Bounding H² instead of H: the XY model on a star with three arms

Each site has a spin ½ with Pauli matrices X, Y, Z, and a string is a product of these. Enclose the lowest eigenvalue E₀ of
  (a) H = −X₁X₂ − X₁X₃ − X₁X₄ − 4Y₁Y₂ − 4Y₁Y₃ − 4Y₁Y₄
  (b) H = 3X₁X₂ − 2X₁X₃ − X₁X₄ + 2Y₁Y₂ + 2Y₁Y₃ − 2Y₁Y₄
  (c) H = 4X₁X₂ + X₁X₃ + 4X₁X₄ + 4Y₁Y₂ + Y₁Y₃ + Y₁Y₄

Bounds are rounded outwards (lower ones down, upper ones up). Percentages come from the rounded numbers as printed.

(a) A sum Σ aP of mutually anticommuting strings squares to Σ a², so it is at least −√(Σ a²). Splitting the terms into such groups,
  −X₁X₂ − 4Y₁Y₃ ≥ −√(1 + 16) = −√17
  −4Y₁Y₂ − X₁X₄ ≥ −√(16 + 1) = −√17
  −X₁X₃ − 4Y₁Y₄ ≥ −√(1 + 16) = −√17
and E₀ ≥ −3√17 ≥ −12.3694.

In H², only commuting pairs leave cross terms:
  2(−X₁X₂)(−X₁X₃) = 2X₂X₃
  2(−X₁X₂)(−X₁X₄) = 2X₂X₄
  2(−X₁X₂)(−4Y₁Y₂) = −8Z₁Z₂
  2(−X₁X₃)(−X₁X₄) = 2X₃X₄
  2(−X₁X₃)(−4Y₁Y₃) = −8Z₁Z₃
  2(−X₁X₄)(−4Y₁Y₄) = −8Z₁Z₄
  2(−4Y₁Y₂)(−4Y₁Y₃) = 32Y₂Y₃
  2(−4Y₁Y₂)(−4Y₁Y₄) = 32Y₂Y₄
  2(−4Y₁Y₃)(−4Y₁Y₄) = 32Y₃Y₄
So H² = 51 + 2X₂X₃ + 2X₂X₄ − 8Z₁Z₂ + 2X₃X₄ − 8Z₁Z₃ − 8Z₁Z₄ + 32Y₂Y₃ + 32Y₂Y₄ + 32Y₃Y₄.

Grouping again,
  −8Z₁Z₂ + 2X₂X₃ + 32Y₂Y₄ ≤ √(64 + 4 + 1024) = 2√273
  −8Z₁Z₃ + 32Y₂Y₃ + 2X₃X₄ ≤ √(64 + 1024 + 4) = 2√273
  2X₂X₄ − 8Z₁Z₄ + 32Y₃Y₄ ≤ √(4 + 64 + 1024) = 2√273
Thus H² ≤ 51 + 6√273 and E₀ ≥ −12.2531.

For an upper bound, take these blocks side by side (unnormalized, with Z = 1 on ↑):
  5i|↑↑↑⟩ + 6|↑↑↓⟩ + 6|↑↓↑⟩ − 7i|↑↓↓⟩ + 7|↓↑↑⟩ − 6i|↓↑↓⟩ − 6i|↓↓↑⟩ − 5|↓↓↓⟩ on sites 1, 2 and 4, with ⟨X₁⟩ = 0, ⟨Y₁⟩ = −71/73, ⟨X₁X₂⟩ = ⟨X₁X₄⟩ = 12/73, ⟨Y₁Y₂⟩ = ⟨Y₁Y₄⟩ = 72/73
  |↑⟩ − i|↓⟩ on site 3, with ⟨X₃⟩ = 0, ⟨Y₃⟩ = −1
A term's mean is the product of its parts' means in the blocks. This gives ⟨H⟩ = −12/73 − 12/73 − 4·(72/73) − 4·(−71/73)·(−1) − 4·(72/73) = −884/73 ≤ −12.1095.

Hence −12.2531 ≤ E₀ ≤ −12.1095, a gap of 1.2% of the trial energy's depth below the spectrum's mean (at 0). Numerically (uncertified) E₀ ≈ −12.2111, so the upper bound has 71% of the slack.

(b) Grouping the terms,
  3X₁X₂ + 2Y₁Y₃ ≥ −√(9 + 4) = −√13
  2Y₁Y₂ − X₁X₄ ≥ −√(4 + 1) = −√5
  −2X₁X₃ − 2Y₁Y₄ ≥ −√(4 + 4) = −2√2
and E₀ ≥ −2√2 − √5 − √13 ≥ −8.6701.

The cross terms are
  2(3X₁X₂)(−2X₁X₃) = −12X₂X₃
  2(3X₁X₂)(−X₁X₄) = −6X₂X₄
  2(3X₁X₂)(2Y₁Y₂) = −12Z₁Z₂
  2(−2X₁X₃)(−X₁X₄) = 4X₃X₄
  2(−2X₁X₃)(2Y₁Y₃) = 8Z₁Z₃
  2(−X₁X₄)(−2Y₁Y₄) = −4Z₁Z₄
  2(2Y₁Y₂)(2Y₁Y₃) = 8Y₂Y₃
  2(2Y₁Y₂)(−2Y₁Y₄) = −8Y₂Y₄
  2(2Y₁Y₃)(−2Y₁Y₄) = −8Y₃Y₄
So H² = 26 − 12X₂X₃ − 6X₂X₄ − 12Z₁Z₂ + 4X₃X₄ + 8Z₁Z₃ − 4Z₁Z₄ + 8Y₂Y₃ − 8Y₂Y₄ − 8Y₃Y₄.

Grouping again,
  −12Z₁Z₂ − 12X₂X₃ − 8Y₂Y₄ ≤ √(144 + 144 + 64) = 4√22
  8Z₁Z₃ + 8Y₂Y₃ + 4X₃X₄ ≤ √(64 + 64 + 16) = 12
  −6X₂X₄ − 4Z₁Z₄ − 8Y₃Y₄ ≤ √(36 + 16 + 64) = 2√29
Thus H² ≤ 38 + 4√22 + 2√29 and E₀ ≥ −8.2178.

For an upper bound, take these blocks side by side:
  5|↑↑↑⟩ − i|↑↑↓⟩ − 7i|↑↓↑⟩ − 6|↑↓↓⟩ + 6i|↓↑↑⟩ + 7|↓↑↓⟩ + |↓↓↑⟩ − 5i|↓↓↓⟩ on sites 1, 2 and 3, with ⟨X₁⟩ = 0, ⟨Y₁⟩ = 2/3, ⟨X₁X₂⟩ = −2/3, ⟨X₁X₃⟩ = 58/111, ⟨Y₁Y₂⟩ = −94/111, ⟨Y₁Y₃⟩ = −82/111
  |↑⟩ + i|↓⟩ on site 4, with ⟨X₄⟩ = 0, ⟨Y₄⟩ = 1
This gives ⟨H⟩ = 3·(−2/3) − 2·(58/111) + 2·(−94/111) + 2·(−82/111) − 2·(2/3) = −838/111 ≤ −7.5495.

Hence −8.2178 ≤ E₀ ≤ −7.5495, a gap of 8.9% of the trial energy's depth below the spectrum's mean (at 0). Numerically E₀ ≈ −8.0570, so the upper bound has 76% of the slack.

(c) Grouping the terms,
  4X₁X₂ + Y₁Y₃ ≥ −√(16 + 1) = −√17
  4Y₁Y₂ + 4X₁X₄ ≥ −√(16 + 16) = −4√2
  X₁X₃ + Y₁Y₄ ≥ −√(1 + 1) = −√2
and E₀ ≥ −5√2 − √17 ≥ −11.1942.

The cross terms are
  2(4X₁X₂)(X₁X₃) = 8X₂X₃
  2(4X₁X₂)(4X₁X₄) = 32X₂X₄
  2(4X₁X₂)(4Y₁Y₂) = −32Z₁Z₂
  2(X₁X₃)(4X₁X₄) = 8X₃X₄
  2(X₁X₃)(Y₁Y₃) = −2Z₁Z₃
  2(4X₁X₄)(Y₁Y₄) = −8Z₁Z₄
  2(4Y₁Y₂)(Y₁Y₃) = 8Y₂Y₃
  2(4Y₁Y₂)(Y₁Y₄) = 8Y₂Y₄
  2(Y₁Y₃)(Y₁Y₄) = 2Y₃Y₄
So H² = 51 + 8X₂X₃ + 32X₂X₄ − 32Z₁Z₂ + 8X₃X₄ − 2Z₁Z₃ − 8Z₁Z₄ + 8Y₂Y₃ + 8Y₂Y₄ + 2Y₃Y₄.

Grouping again,
  −32Z₁Z₂ + 8Y₂Y₃ + 32X₂X₄ ≤ √(1024 + 64 + 1024) = 8√33
  8X₂X₃ − 2Z₁Z₃ + 2Y₃Y₄ ≤ √(64 + 4 + 4) = 6√2
  8X₃X₄ − 8Z₁Z₄ + 8Y₂Y₄ ≤ √(64 + 64 + 64) = 8√3
Thus H² ≤ 51 + 6√2 + 8√3 + 8√33 and E₀ ≥ −10.9224.

For an upper bound, start from the uniform mixture with X₁X₂ = X₁X₃ = X₁X₄ = −1. With c = cos θ and s = sin θ, U = exp(iθG/2) has U†PU = cP + i·sPG if P anticommutes with G. Apply U in turn for
  G = Z₁Y₂X₃, c₁ = 4/5, s₁ = −3/5
  G = Z₁X₂Y₄, c₂ = 40/41, s₂ = −9/41
Only products of the fixed strings have nonzero means in the starting state, so ⟨X₁X₂⟩ = −c₂ = −40/41, ⟨X₁X₃⟩ = −c₁c₂ = −32/41, ⟨X₁X₄⟩ = −c₁ = −4/5, ⟨Y₁Y₂⟩ = s₁ = −3/5, ⟨Y₁Y₃⟩ = 0, ⟨Y₁Y₄⟩ = s₂ = −9/41. This gives ⟨H⟩ = 4·(−40/41) − 32/41 + 4·(−4/5) + 4·(−3/5) − 9/41 = −2153/205 ≤ −10.5024.

Hence −10.9224 ≤ E₀ ≤ −10.5024, a gap of 4.0% of the trial energy's depth below the spectrum's mean (at 0). Numerically E₀ ≈ −10.7222, so the upper bound has 52% of the slack.